Barta's bound for the XXZ model on a 12-site fragment of the triangular lattice

For 12 spins 1/2, H = Σ (−SᵢˣSⱼˣ − SᵢʸSⱼʸ + 0.5 SᵢᶻSⱼᶻ) over 19 bonds: the path 1–2–…–12, 1–3, 2–4, 4–6, 5–7, 6–8, 7–9, 9–11, 10–12. Bound the lowest energy E with total Sᶻ = 0, and the step from E to the lowest energy with Sᶻ = 1.

Bounds are rounded outwards (lower ones down, upper ones up) unless marked “about”, and the stars' minima are rounded down. Errors and the step's range come from the printed bounds.

Every exchange element is −1/2, though the graph has odd loops, so E ≥ min Hψ/ψ for any ψ > 0 on the 924 configurations with 6 spins down. If a counts antiparallel bonds, ψ = 1 has Hψ/ψ = 2.375 − 0.75a. As a is at most 15 and averages 19×2×6×6/(12×11) = 114/11, −8.875 ≤ E ≤ −5.397.

Take ψ = tᵃ with t = 1.21. Exchanging an antiparallel bond's spins adds −½t^(the change in a) to the diagonal energy. The worst configuration at each a:
a | configurations | down spins of the worst | Hψ/ψ
15 | 2 | {1,4,7,8,10,11} | −1.375 − ½(6t⁻¹ + t⁻² + 6t⁻³ + 2t⁻⁴) ≥ −6.356
14 | 16 | {1,4,6,7,10,11} | −1.125 − ½(t + 10t⁻¹ + t⁻² + 2t⁻³) ≥ −6.769
13 | 84 | {1,4,6,8,10,11} | −0.875 − ½(t² + 2t + 10t⁻¹) ≥ −6.950
12 | 192 | {2,3,5,7,9,10} | −0.625 − ½(t² + 5t + 1 + 5t⁻¹) ≥ −6.949
11 | 206 | {1,4,5,6,10,11} | −0.375 − ½(2t³ + t² + 4t + 4t⁻¹) ≥ −6.952
10 | 152 | {2,3,7,8,9,10} | −0.125 − ½(3t³ + t² + 3t + 1 + 2t⁻¹) ≥ −6.656
9 | 120 | {1,2,7,8,9,10} | 0.125 − ½(4t³ + t² + 2t + 2) ≥ −6.361
8 | 66 | {2,3,4,9,10,11} | 0.375 − ½(2t⁴ + 2t³ + 4t) ≥ −5.961
7 | 42 | {1,2,3,7,8,9} | 0.625 − ½(6t³ + t²) ≥ −5.422
6 | 24 | {1,5…9} | 0.875 − ½(t⁴ + 3t³ + 2t) ≥ −4.065
5 | 16 | {2,4…8} | 1.125 − ½(t⁴ + 2t³ + t + 1) ≥ −2.824
4 | 2 | {4…9} | 1.375 − ½(4t³) ≥ −2.169
3 | 2 | {1…6} | 1.625 − ½(2t³ + t²) ≥ −0.879
So E ≥ −6.952. Raising t worsens the row a = 11, and lowering it a = 13. Numerically, those values of a hold 18% and 28% of the true state's weight.

For comparison, a star of d bonds with Sᶻ = m has its lowest level at −Δ/4 − ½√((d+1)²/4 + (Δ² − 1)m²) if |m| ≤ (d − 1)/2, where Δ = 0.5 is the zz coupling. Its polarized states, at Δd/4, lie higher. H is half the sum of the stars of 2, 3 and 4 bonds around every site, with the minima −0.125 − ½√(1.5² − 0.75×0.5²), −0.125 − 4/4 and −0.125 − ½√(2.5² − 0.75×0.5²), so E ≥ ½(−2×0.844 − 6×1.125 − 4×1.357) = −6.933.

The eigenvector certifies −6.33283 ≤ E ≤ −6.33282. Barta's and Rayleigh's bounds, each optimized, with parameters counted after symmetry and errors relative to that upper end:
  tᵃ (1 parameter): −6.950 (9.7%) and −6.142 (3.0%)
  a factor per bond (8 parameters): −6.770 (6.9%) and −6.214 (1.9%)
  + pairs at distance 2 (14 parameters): −6.492 (2.5%) and −6.322 (0.17%)
  + all pairs (21 parameters): −6.400 (1.1%) and −6.33244 (0.0060%)
Rayleigh's best t is about 1.340, and at its unrounded value Barta's bound is about −7.9.

With 5 spins down, such functions give [−6.139, −6.08404]. So by them alone the step lies between −6.139 + 6.33244 = 0.19344 and −6.08404 + 6.4 = 0.31596. That sector's eigenvector certifies [−6.08472, −6.08471], and the two eigenvectors narrow the difference to [0.2481, 0.24812].